The order of the low levels of BLi⁶⁺ at R = 0.25 bohr

Two electrons move in the continuum around fixed nuclei: B and Li are a distance R apart, where R = 0.25. In atomic units Ĥ = h₁ + h₂ + 1/r₁₂, with h = −∇²/2 − 5/r_B − 3/r_Li. Energies omit the nuclear repulsion, 15/0.25 = 60. The point group is C∞v, of whose rotations about the z axis only multiples of 45° are used to sort the states. Levels are numbered 1¹Σ⁺, 2¹Σ⁺, … in each sector. How much of their order can be proved?

Bounds are rounded outwards (lower ones down, upper ones up). Gaps come from the printed numbers.

The states of h below −1.7 are counted by the eigenvalues above 1 of its Birman–Schwinger kernel. Expanding that in 1300 Sturmians, with a bound on the rest, shows that eigenvalue number 31 is at most 0.889, so there are only 30: 10×σ + 6×π + 3×δ + φ. Gaussian orbitals |i⟩ approximate those, and 5×σ + 3×π + δ more allow for correlation. Bounds on their residuals prove h ≥ Σ eᵢ|i⟩⟨i| − 1.7(1 − P), where P projects on all 43. These are the main ones used below, with their radius about the centre of charge, their mean inverse distance from each kind of centre (which shows where they sit) and their e:

orbital | √⟨r²⟩ | ⟨1/r_B⟩ | ⟨1/r_Li⟩ | e
1σ | 0.285 | 5.51 | 4.35 | −23.812
2σ | 0.613 | 2.36 | 2.56 | −8.938
1π | 0.723 | 1.84 | 1.79 | −7.612
3σ | 0.941 | 1.64 | 1.47 | −6.853
4σ | 1.6 | 0.98 | 1.03 | −3.805
5σ | 1.4 | 0.91 | 0.92 | −3.601
2π | 1.4 | 0.90 | 0.90 | −3.576
1δ | 1.4 | 0.87 | 0.87 | −3.516
3π | 1.7 | 0.84 | 0.83 | −3.441
6σ | 2.0 | 0.78 | 0.72 | −3.203

Without repulsion a configuration has its bare energy, the sum of its e. A state with an electron outside P is only known to lie above −23.812 − 1.7 = −25.512, a ceiling on every bound from these orbitals. Bazley's projection restores part of the repulsion: by Cauchy–Schwarz, 1/r₁₂ is at least the operator that is (Q r₁₂ Q)⁻¹ on a set Q of configurations and 0 elsewhere, so that replacement lowers every level. Here Q holds all 1849 products, and the true Ĥ in the same space gives upper bounds (23 s). Each gap is relative to the level's distance below the one-electron ion at −23.809.

level | leading configuration (uncertified) | its bare energy | lower | upper | gap
1¹Σ⁺ | (1σ)² over 99% | −23.812 − 23.812 = −47.624 | −44.264 | −44.047 | 1.1%
1³Σ⁺ | 1σ 2σ 99% | −23.812 − 8.938 = −32.750 | −31.018 | −30.992 | 0.36%
2¹Σ⁺ | 1σ 2σ 97% | −23.812 − 8.938 = −32.750 | −30.601 | −30.488 | 1.7%
1³Π | 1σ 1π 99% | −23.812 − 7.612 = −31.424 | −29.881 | −29.861 | 0.33%
1¹Π | 1σ 1π 97% | −23.812 − 7.612 = −31.424 | −29.675 | −29.613 | 1.1%
2³Σ⁺ | 1σ 3σ 99% | −23.812 − 6.853 = −30.665 | −29.440 | −29.427 | 0.23%
3¹Σ⁺ | 1σ 3σ 97% | −23.812 − 6.853 = −30.665 | −29.248 | −29.197 | 0.95%
3³Σ⁺ | 1σ 4σ 96% | −23.812 − 3.805 = −27.617 | −26.813 | −26.794 | 0.64%
4¹Σ⁺ | 1σ 4σ 93% | −23.812 − 3.805 = −27.617 | −26.732 | −26.684 | 1.7%
4³Σ⁺ | 1σ 5σ 96% | −23.812 − 3.601 = −27.413 | −26.587 | −26.553 | 1.2%
5¹Σ⁺ | 1σ 5σ 96% | −23.812 − 3.601 = −27.413 | −26.583 | −26.546 | 1.4%
2³Π | 1σ 2π 96% | −23.812 − 3.576 = −27.388 | −26.570 | −26.538 | 1.2%
2¹Π | 1σ 2π 96% | −23.812 − 3.576 = −27.388 | −26.566 | −26.532 | 1.2%
1³Δ | 1σ 1δ 97% | −23.812 − 3.516 = −27.328 | −26.528 | −26.499 | 1.1%
1¹Δ | 1σ 1δ 97% | −23.812 − 3.516 = −27.328 | −26.525 | −26.494 | 1.2%
3³Π | 1σ 3π 95% | −23.812 − 3.441 = −27.253 | −26.515 | −26.499 | 0.59%
3¹Π | 1σ 3π 93% | −23.812 − 3.441 = −27.253 | −26.465 | −26.433 | 1.2%
5³Σ⁺ | 1σ 6σ 96% | −23.812 − 3.203 = −27.015 | −26.380 | −26.364 | 0.63%

The same calculation puts every other level at −26.328 or above, so exactly 5·1 + 4·2 + 5·3 + 4·6 = 52 states lie lower, counting each level's spin and spatial degeneracy. The proved order is 1¹Σ⁺ < 1³Σ⁺ < 2¹Σ⁺ < 1³Π < 1¹Π < 2³Σ⁺ < 3¹Σ⁺ < 3³Σ⁺ < 4¹Σ⁺ < {4³Σ⁺, 5¹Σ⁺, 2³Π, 2¹Π} < {1³Δ, 1¹Δ, 3³Π} < 3¹Π < 5³Σ⁺, with overlapping enclosures in braces.

Separate Temple–Lehmann bounds with correlated Gaussians narrow 1¹Σ⁺ to [−44.0554808, −44.0554705], 1³Σ⁺ to [−30.995337, −30.994406], 2¹Σ⁺ to [−30.49615, −30.49554], 1³Π to [−29.863250, −29.862746] and 3¹Σ⁺ to [−29.20243, −29.20189].

Where one configuration makes up at least half of both a triplet and a singlet of the same symmetry, the best of these enclosures test Hund's rule. The means are those of the pure configuration in each spin:

configuration | levels | ⟨r₁₂⟩ | ⟨1/r₁₂⟩ | singlet − triplet | lower level
1σ 2σ | 1³Σ⁺, 2¹Σ⁺ | 0.662, 0.570 | 1.80, 2.44 | [0.498256, 0.499797] | triplet
1σ 1π | 1³Π, 1¹Π | 0.741, 0.682 | 1.61, 1.94 | [0.187746, 0.250250] | triplet
1σ 3σ | 2³Σ⁺, 3¹Σ⁺ | 0.919, 0.903 | 1.27, 1.55 | [0.22457, 0.23811] | triplet
1σ 4σ | 3³Σ⁺, 4¹Σ⁺ | 1.49, 1.48 | 0.852, 0.977 | [0.062, 0.129] | triplet
1σ 5σ | 4³Σ⁺, 5¹Σ⁺ | 1.32, 1.32 | 0.899, 0.912 | [−0.030, 0.041] | undecided
1σ 2π | 2³Π, 2¹Π | 1.33, 1.33 | 0.889, 0.900 | [−0.028, 0.038] | undecided
1σ 1δ | 1³Δ, 1¹Δ | 1.36, 1.35 | 0.867, 0.875 | [−0.026, 0.034] | undecided
1σ 3π | 3³Π, 3¹Π | 1.65, 1.64 | 0.781, 0.862 | [0.034, 0.082] | triplet